Weighted Anderson clusters for a spin-½ Heisenberg strip with two sites and two triangles per cell

Each cell n ∈ ℤ has spins aₙ and bₙ of length ½ (ħ = 1), and

H = Σₙ [0.5 (aₙ·bₙ + bₙ·aₙ₊₂) + aₙ·aₙ₊₁ + aₙ·aₙ₊₂].

Bound the ground-state energy per cell, e, by sharing each coupling among its copies in a finite cluster, equally and then optimally.

Gaps come from the printed, rounded bounds.

If the translates of K add up to H, then e is at least K's lowest level. All bounds are verified and rounded outwards. On the consecutive sites a₁, b₁, a₂, b₂, a₃ (written a₁…a₃), equal shares give

K = (1/4) (a₁·b₁ + a₂·b₂) + (1/2) (b₁·a₃ + a₁·a₂ + a₂·a₃) + a₁·a₃.

The sectors of K begin at −0.9623 for total spin ½ (5 multiplets), −0.704 for 3/2 (4) and 0.75 for 5/2 (1). The lowest is a root of 64λ⁴ + 96λ³ + 28λ² − 7λ − 2. So e ≥ −0.963.

The lowest multiplet has ⟨a₁·b₁⟩ = 0.16 and ⟨a₂·b₂⟩ = −0.73; ⟨a₁·a₂⟩ = −0.07 and ⟨a₂·a₃⟩ = 0.02. To first order, moving part of a positive coupling to a copy with a higher mean raises the level. Optimizing and rounding gives

K = 0.5 a₁·b₁ + 0.5 b₁·a₃ + 0.5 a₁·a₂ + 0.5 a₂·a₃ + a₁·a₃.

For total spin 3/2, with a₁ + b₁, a₁ + b₁ + a₂ and a₁ + b₁ + a₂ + b₂ of lengths (0, ½, 1), (1, ½, 1), (1, 3/2, 1) or (1, 3/2, 2), the matrix is [[−1/4, −√3/6, −√6/48, −√10/16], [−√3/6, 1/12, −√2/48, −√30/48], [−√6/48, −√2/48, 2/3, −√15/12], [−√10/16, −√30/48, −√15/12, −1/2]]. The sectors of K begin at −0.75 for total spin ½, −0.75 for 3/2 and 0.75 for 5/2. So e ≥ −0.75. These shares leave b₂ out altogether.

Matrix-product states of bond dimension χ give e ≤ −0.495 (χ = 2), −0.559 (χ = 4), −0.578 (χ = 8), −0.593 (χ = 16) and −0.596 (χ = 32 to 48). For 11 of the 19 clusters tried, picked by their results, the table has the lower bound with equal shares, that level's total spin, and the bound with optimized shares. A gap is the distance to −0.596 as a fraction of |e| ≈ 0.596.

cluster | spins | states | equal shares | total spin | gap | optimized | gap | time
a₁…a₃ | 5 | 32 | −0.963 | ½ | 62% | −0.75 | 26% | 0.02 s
a₁…b₃ | 6 | 64 | −0.933 | 1 | 57% | −0.75 | 26% | 0.02 s
a₁…a₄ | 7 | 128 | −0.841 | ½ | 41% | −0.75 | 26% | 0.02 s
b₁…a₅ | 8 | 256 | −0.834 | 0 | 40% | −0.75 | 26% | 0.08 s
a₁…a₅ | 9 | 512 | −0.728 | ½ | 22% | −0.640 | 7.4% | 0.3 s
b₁…a₆ | 10 | 1024 | −0.722 | 0 | 21% | −0.640 | 7.4% | 0.6 s
a₁…a₆ | 11 | 2048 | −0.712 | ½ | 19% | −0.629 | 5.5% | 0.8 s
b₁…a₇ | 12 | 4096 | −0.704 | 0 | 18% | −0.628 | 5.4% | 2 s
a₁…a₇ | 13 | 8192 | −0.680 | ½ | 14% | −0.621 | 4.2% | 3 s
b₁…b₇ | 13 | 8192 | −0.712 | ½ | 19% | −0.628 | 5.4% | 4 s
b₁…a₈ | 14 | 16384 | −0.668 | 0 | 12% | −0.620 | 4.0% | 11 s

So −0.620 ≤ e ≤ −0.596. The lower bound comes from the row b₁…a₈, by a separate certificate that is not printed. Optimized, a₁…a₅ already beats the −0.668 of 14 spins with equal shares. On a₁…a₆ optimizing gains 0.083. With the rest kept equal, reweighting aₙ·bₙ and bₙ·aₙ₊₂ alone recovers 20% of the unrounded gain; aₙ·aₙ₊₁ and aₙ·aₙ₊₂ alone, 48% (separate gains need not add up).

On b₁…a₈, the rounded shares below, listed from left to right, prove e ≥ −0.621. This cluster's −0.620 in the table above uses the shares before rounding. At the optimum, some state of the lowest level gives all copies of a term one mean. The means are uncertified.

term | copies' means at equal shares | new shares | common mean at the optimum | trial state
aₙ·bₙ | −0.36, −0.15, −0.25, −0.13, −0.08, −0.35 | 0.05, 0.07, 0.14, 0.11, 0.11, 0.02 | −0.212 | −0.271
bₙ·aₙ₊₂ | −0.35, −0.08, −0.13, −0.25, −0.15, −0.36 | 0.02, 0.11, 0.11, 0.14, 0.07, 0.05 | −0.212 | −0.270
aₙ·aₙ₊₁ | −0.34, −0.07, −0.22, −0.22, −0.07, −0.34 | 0.05, 0.17, 0.28, 0.28, 0.17, 0.05 | −0.213 | −0.263
aₙ·aₙ₊₂ | −0.24, −0.28, −0.14, −0.28, −0.24 | 0.15, 0.19, 0.32, 0.19, 0.15 | −0.194 | −0.063

Periodic rings have the uncertified energies per cell −0.6072 for 6 cells (inside [−0.620, −0.596]), −0.5948 for 7 (above) and −0.5969 for 8 (inside).

With coupling J on aₙ·aₙ₊₁ and aₙ·aₙ₊₂, the cluster a₁…a₃ has these rounded best shares. The upper bounds use χ ≤ 16.

J | equal-share bound | shares of aₙ·bₙ | aₙ·aₙ₊₁ | e ≥ | e ≤
0.25 | −0.583 | 0.4, 0.1 | 0.1, 0.15 | −0.530 | −0.434
0.5 | −0.653 | 0.35, 0.15 | 0.15, 0.35 | −0.576 | −0.465
1.5 | −1.326 | 0.5, 0 | 0.75, 0.75 | −1.125 | −0.782
2 | −1.697 | 0.5, 0 | 1, 1 | −1.5 | −1.006